Forces and potentials from energy bounds for ¹Σ⁺ and ³Σ⁺ in BeLiHe⁷⁺ (line with spacings R and 3R/2, R = 0.8 bohr)

Two electrons move in the continuum around fixed nuclei: Be, He and Li lie on a line in that order, with spacings R and 3R/2, where R = 0.8. In atomic units Ĥ = h₁ + h₂ + 1/r₁₂, with h = −∇²/2 − 4/r_Be − 2/r_He − 3/r_Li. Energies omit the nuclear repulsion, 8/0.8 + 6/1.2 + 12/2 = 21. The point group is C∞v, of whose rotations about the z axis only multiples of 45° are used to sort the states. In each of the sectors ¹Σ⁺ (totally symmetric) and ³Σ⁺, the levels are E₀ ≤ E₁ ≤ …, with each multiplet counted once. What does an enclosure of E₀ prove about the exact state?

Bounds are rounded outwards (lower ones and ρ down, upper ones up), and the factor 2λ + 2c − s is rounded up. Relative widths come from the printed numbers.

Certified lower bounds on the levels of h include −12.174 (1σ), −8.589 (2σ), −7.307 (3σ) and −4.588 (4σ). Their sums bound the levels of Ĥ, as the repulsion is positive. Bazley's projection, 1/r₁₂ ≥ (Q r₁₂ Q)⁻¹ with Q spanned by the pairs of 41 orbitals, restores part of it:

sector | some low configurations without repulsion | Bazley's E₀ ≥ | Bazley's E₁ ≥
¹Σ⁺ | (1σ)² −24.348, 1σ 2σ −20.763, 1σ 3σ −19.481 | −22.293 | −20.002
³Σ⁺ | 1σ 2σ −20.763, 1σ 3σ −19.481, 1σ 4σ −16.762 | −20.082 | −18.550

A normalized ψ of K correlated Gaussians has λ = ⟨Ĥ⟩ and r = (Ĥ − λ)ψ. Even with half its kinetic energy, h is certified to stay above −23. So with T the electrons' kinetic energy and any s > 0, Ĥ + c ≥ (T + s)/2 for c = 46 + s/2. Given ρ ≤ E₁ and μ ≥ ⟨r|(Ĥ + c)⁻¹|r⟩, the weighted Temple inequality bounds λ − E₀ by ε = μ(ρ + c)/(ρ − λ). Where Bazley's bound on E₀ is closer, ε is the distance to that. The part χ of ψ orthogonal to the exact state lies above ρ and has ⟨χ|Ĥ − E₀|χ⟩ ≤ ε, so ‖χ‖² ≤ b = ε/(ρ − λ) and ⟨χ|T|χ⟩ ≤ τ = 2ε + (2λ + 2c − s)b. By hydrogen's inequality ⟨χ|1/r|χ⟩ ≤ ‖χ‖‖∇χ‖, its 1/r₁₂ is at most √(bτ), and its Σ1/r over both electrons twice that. For an operator A ≥ 0, √⟨A⟩ obeys the triangle inequality, so the exact mean lies between the two values (√⟨ψ|A|ψ⟩ ± √⟨χ|A|χ⟩)², once the larger is divided by 1 − b. Each step is rounded outwards, with μ covering the rounding of λ, and each ± has one more unit in its last digit for the rounding of the root before it.

¹Σ⁺ has ρ = −20.002, s = 10 and c = 51. Some smaller bases give:

K | λ | μ | ε | b | τ | √(T in ψ) ± √τ | exact T
32 | −22.1208 | 0.00514 | 0.0752 | 0.0355 | 1.85 | 3.60 ± 1.38 | [4, 26]
64 | −22.12281 | 0.000644 | 0.00942 | 0.00445 | 0.232 | 3.604 ± 0.483 | [9.7, 16.8]
128 | −22.123047 | 4.70×10⁻⁵ | 0.000687 | 0.000324 | 0.0169 | 3.604 ± 0.131 | [12.0, 14.0]

At K = 256 (31 s), λ = −22.1230631 and μ = 4.43×10⁻⁶. Rounding up, ε = 0.0000648, b = 0.0000648/2.1210631 = 3.06×10⁻⁵, τ = 2·0.0000648 + 47.76·3.06×10⁻⁵ = 0.00160 and √(bτ) = 0.000222.

A | mean in ψ | its root ± √(bound in χ) | exact mean | relative width
T | 12.98822 | 3.6039 ± 0.0401 | [12.70, 13.28] | 4.5%
1/r₁₂ | 2.04556 | 1.4302 ± 0.0150 | [2.002, 2.089] | 4.3%
Σ1/r_Be | 6.93813 | 2.6340 ± 0.0212 | [6.82, 7.06] | 3.5%
Σ1/r_He | 3.04568 | 1.7452 ± 0.0212 | [2.97, 3.13] | 5.3%
Σ1/r_Li | 1.10432 | 1.0509 ± 0.0212 | [1.060, 1.150] | 8.1%

³Σ⁺ has ρ = −18.55, s = 10 and c = 51. Some smaller bases give:

K | λ | μ | ε | b | τ | √(T in ψ) ± √τ | exact T
32 | −20.063 | 0.0143 | 0.019 | 0.0126 | 0.692 | 3.453 ± 0.833 | [6, 19]
64 | −20.0688 | 0.00159 | 0.0132 | 0.00870 | 0.478 | 3.453 ± 0.693 | [7.6, 17.4]
128 | −20.06946 | 0.000120 | 0.00257 | 0.00170 | 0.0934 | 3.453 ± 0.307 | [9.8, 14.2]

At K = 256 (29 s), λ = −20.069500 and μ = 1.34×10⁻⁵. Rounding up, ε = 0.000287, b = 0.000287/1.519500 = 0.000189, τ = 2·0.000287 + 51.87·0.000189 = 0.0104 and √(bτ) = 0.00141.

A | mean in ψ | its root ± √(bound in χ) | exact mean | relative width
T | 11.9235 | 3.453 ± 0.103 | [11.2, 12.7] | 13%
1/r₁₂ | 0.64213 | 0.8013 ± 0.0377 | [0.58, 0.71] | 20%
Σ1/r_Be | 4.56462 | 2.1365 ± 0.0533 | [4.33, 4.80] | 10%
Σ1/r_He | 2.61453 | 1.6170 ± 0.0533 | [2.44, 2.80] | 14%
Σ1/r_Li | 3.04921 | 1.7462 ± 0.0533 | [2.86, 3.24] | 12%

The total energy E is E₀ ∈ [λ − ε, λ] plus the centres' own 21. The virial theorem gives the force on a uniform stretch, −R dE/dR = E + ⟨T⟩:

state | E | E + ⟨T⟩ | dE/dR | the frame tends to
¹Σ⁺ | [−1.1232, −1.1230] | [11.5768, 12.1570] | [−15.20, −14.47] | expand
³Σ⁺ | [0.9302, 0.9305] | [12.1302, 13.6305] | [−17.1, −15.1] | expand

The exact means are ordered (with overlapping ones in braces) as follows.
T: {³Σ⁺, ¹Σ⁺}
1/r₁₂: ³Σ⁺ < ¹Σ⁺
Σ1/r_Be: ³Σ⁺ < ¹Σ⁺
Σ1/r_He: ³Σ⁺ < ¹Σ⁺
Σ1/r_Li: ¹Σ⁺ < ³Σ⁺